Quantum bond vibrations in a C₃₀H₁₈ skeleton with seven six-membered rings

In a Su–Schrieffer–Heeger model without Coulomb terms, 30 π electrons in all, each of spin ½, move on 30 carbon atoms, bonded along 1–2–3–4–5–6–7–8–9–10–11–12–13–14–15–16–17–18–1, 4–17, 6–15, 7–12, 8–22–21–20–19–9, 20–26–25–24–23–21, 24–30–29–28–27–25. The one-electron matrix h has −t on each of the 36 bonds, and each t is the coordinate of its own untruncated oscillator, with the potential (t − 1)²/κ and the quantum ω. In units of an unstrained bond's hopping, κ = 1 and ω = 0.05. Enclose the ground energy E, counted from the free oscillators' zero-point energy.

Bounds are rounded outwards (lower ones down, upper ones up), and both terms of a bond's energy are rounded so as to lower it. The tables' gaps come from the printed numbers.

At t = 1, det(x + h) = x³⁰ − 36x²⁸ + 576x²⁶ − 5422x²⁴ + 33509x²² − 143692x²⁰ + 440487x¹⁸ − 979651x¹⁶ + 1586630x¹⁴ − 1859948x¹² + 1551880x¹⁰ − 893824x⁸ + 337547x⁶ − 76551x⁴ + 8854x² − 361. The occupied Hückel levels are −2.560, −2.400, −2.222, −1.975, −1.718, −1.520, −1.465, −1.365, −1.234, −1.128, −1.066, −0.885, −0.743, −0.486, −0.285, which before rounding give −42.100. A Lewis structure that doubles 1–18, 2–3, 4–17, 5–6, 7–12, 8–22, 9–19, 10–11, 13–14, 15–16, 20–26, 21–23, 24–30, 25–27, 28–29, at t = 2, gives E ≤ −15·3 = −45.

At any geometry the electrons' energy is at least −tr|X|, with X = h − μ, and tr|X| ≤ tr(A + XA⁻¹X)/2 for every matrix A > 0. That is quadratic in the t's, so H lies above a set of softened harmonic oscillators. For μ = 0 and a diagonal A, each atom adds −A/2. A bond gains −ct², with c the mean of 1/A on its two atoms, and its ground energy is −c/(1 − κc) + (ω/2)(√(1 − κc) − 1).
A = 2.6, as in McClelland's bound, gives E ≥ −30·1.3 − 36(0.625 + 0.0054) = −61.6944. Better, take A = 2.4 on the 18 atoms with two bonds and 2.8 on the twelve atoms with three bonds:
eight bonds of type 2–2: c = 5/12, 1 − κc = 7/12, energy −0.7143 − 0.006
20 bonds of type 2–3: c = 65/168, 1 − κc = 103/168, energy −0.6311 − 0.0055
eight bonds of type 3–3: c = 5/14, 1 − κc = 9/14, energy −0.5556 − 0.005
So E ≥ −(18·2.4 + 12·2.8)/2 − 8·0.7203 − 20·0.6366 − 8·0.5606 = −61.3792.

From above, relaxing the bonds to t = 1 + κp, with p the bond order, moves the levels to −3.98, −3.77, −3.49, −3.12, −2.74, −2.44, −2.36, −2.21, −2.02, −1.83, −1.61, −1.45, −1.26, −0.92, −0.60, at an elastic cost of 12.803. From the unrounded levels, that determinant gives E ≤ −54.790, and mixing in states with one phonon and one electron–hole pair gives E ≤ −54.864 (60 ms). The unrounded levels' HOMO–LUMO gap goes from 0.570 to 1.191. The tables give upper minus lower bound relative to the upper bound's gain over Hückel, here 12.764. The choice A = |X|, with μ at the Fermi level, makes the inequality exact at one geometry. At the relaxed one its diagonal is 2.20, 2.20, 2.14, 2.48, 2.04, 2.46, 2.35, 2.45, 2.47, 2.14, 2.15, 2.43, 2.16, 2.14, 2.47, 2.04, 2.49, 2.14, 2.02, 2.49, 2.49, 2.02, 2.01, 2.48, 2.48, 2.01, 2.13, 2.19, 2.19, 2.13. The first two rows are worked above, and each later bound is a separate certificate with a full matrix A.
A | E ≥ | gap
a number | −61.6944 | 54%
by number of bonds | −61.3792 | 51%
|X| with every t ≈ 1.58 | −55.996 | 8.9%
|X| at the relaxed geometry | −55.107 | 1.9%
optimized (10 ms) | −55.104 | 1.9%

At the relaxed geometry the comparison potential touches the true one and is convex, so for classical nuclei that geometry is the global minimum (to 10⁻⁶ in energy). The optimized A leaves frequencies of 0.46 to 0.80 times ω. Against the determinant it loses 0.314, 1.0% of that in the potential's minimum and 99.0% in zero-point energy, while the phonon admixture gains 0.074. Uncertified:
bonds | Hückel p | relaxed t | mean t in the lower bound
1–2 | 0.59 | 1.52 | 1.52
1–18, 2–3 | 0.73 | 1.79 | 1.78
3–4, 17–18 | 0.54 | 1.49 | 1.49
4–5 | 0.59 | 1.61 | 1.60
4–17 | 0.49 | 1.51 | 1.51
5–6 | 0.63 | 1.65 | 1.64
6–7 | 0.48 | 1.44 | 1.44
6–15 | 0.49 | 1.50 | 1.50
7–8 | 0.47 | 1.42 | 1.43
7–12 | 0.59 | 1.67 | 1.65
8–9 | 0.48 | 1.47 | 1.47
8–22 | 0.64 | 1.69 | 1.68
9–10 | 0.50 | 1.43 | 1.44
9–19 | 0.63 | 1.68 | 1.67
10–11 | 0.77 | 1.83 | 1.82
11–12 | 0.51 | 1.44 | 1.45
12–13 | 0.52 | 1.46 | 1.47
13–14 | 0.77 | 1.81 | 1.81
14–15 | 0.51 | 1.45 | 1.45
15–16 | 0.62 | 1.65 | 1.64
16–17 | 0.60 | 1.61 | 1.60
19–20, 21–22 | 0.57 | 1.55 | 1.55
20–21 | 0.46 | 1.47 | 1.47
20–26 | 0.59 | 1.59 | 1.58
21–23 | 0.59 | 1.59 | 1.59
23–24, 25–26 | 0.61 | 1.65 | 1.64
24–25 | 0.48 | 1.48 | 1.48
24–30, 25–27 | 0.53 | 1.47 | 1.47
27–28, 29–30 | 0.74 | 1.80 | 1.79
28–29 | 0.58 | 1.50 | 1.51

one change | range of relaxed t | E ≥, relaxed A | E ≥, optimized A | E ≤ | gap
ω = 0.03 | as above | −54.981 | −54.980 | −54.835 | 1.1%
ω = 0.3 | as above | −56.686 | −56.586 | −55.173 | 11%
ω = 0.5 | as above | −57.950 | −57.700 | −55.373 | 18%
ω = 1 | as above | −61.108 | −60.304 | −55.770 | 33%
κ = 0.1 | 1.05 to 1.08 | −43.402 | −43.402 | −43.371 | 2.4%
κ = 0.2 | 1.09 to 1.16 | −44.703 | −44.703 | −44.643 | 2.4%
κ = 0.3 | 1.14 to 1.24 | −46.003 | −46.002 | −45.915 | 2.3%
κ = 1.2 | 1.49 to 2.01 | −57.717 | −57.713 | −57.438 | 1.8%
κ = 1.5 | 1.58 to 2.29 | −61.647 | −61.641 | −61.316 | 1.7%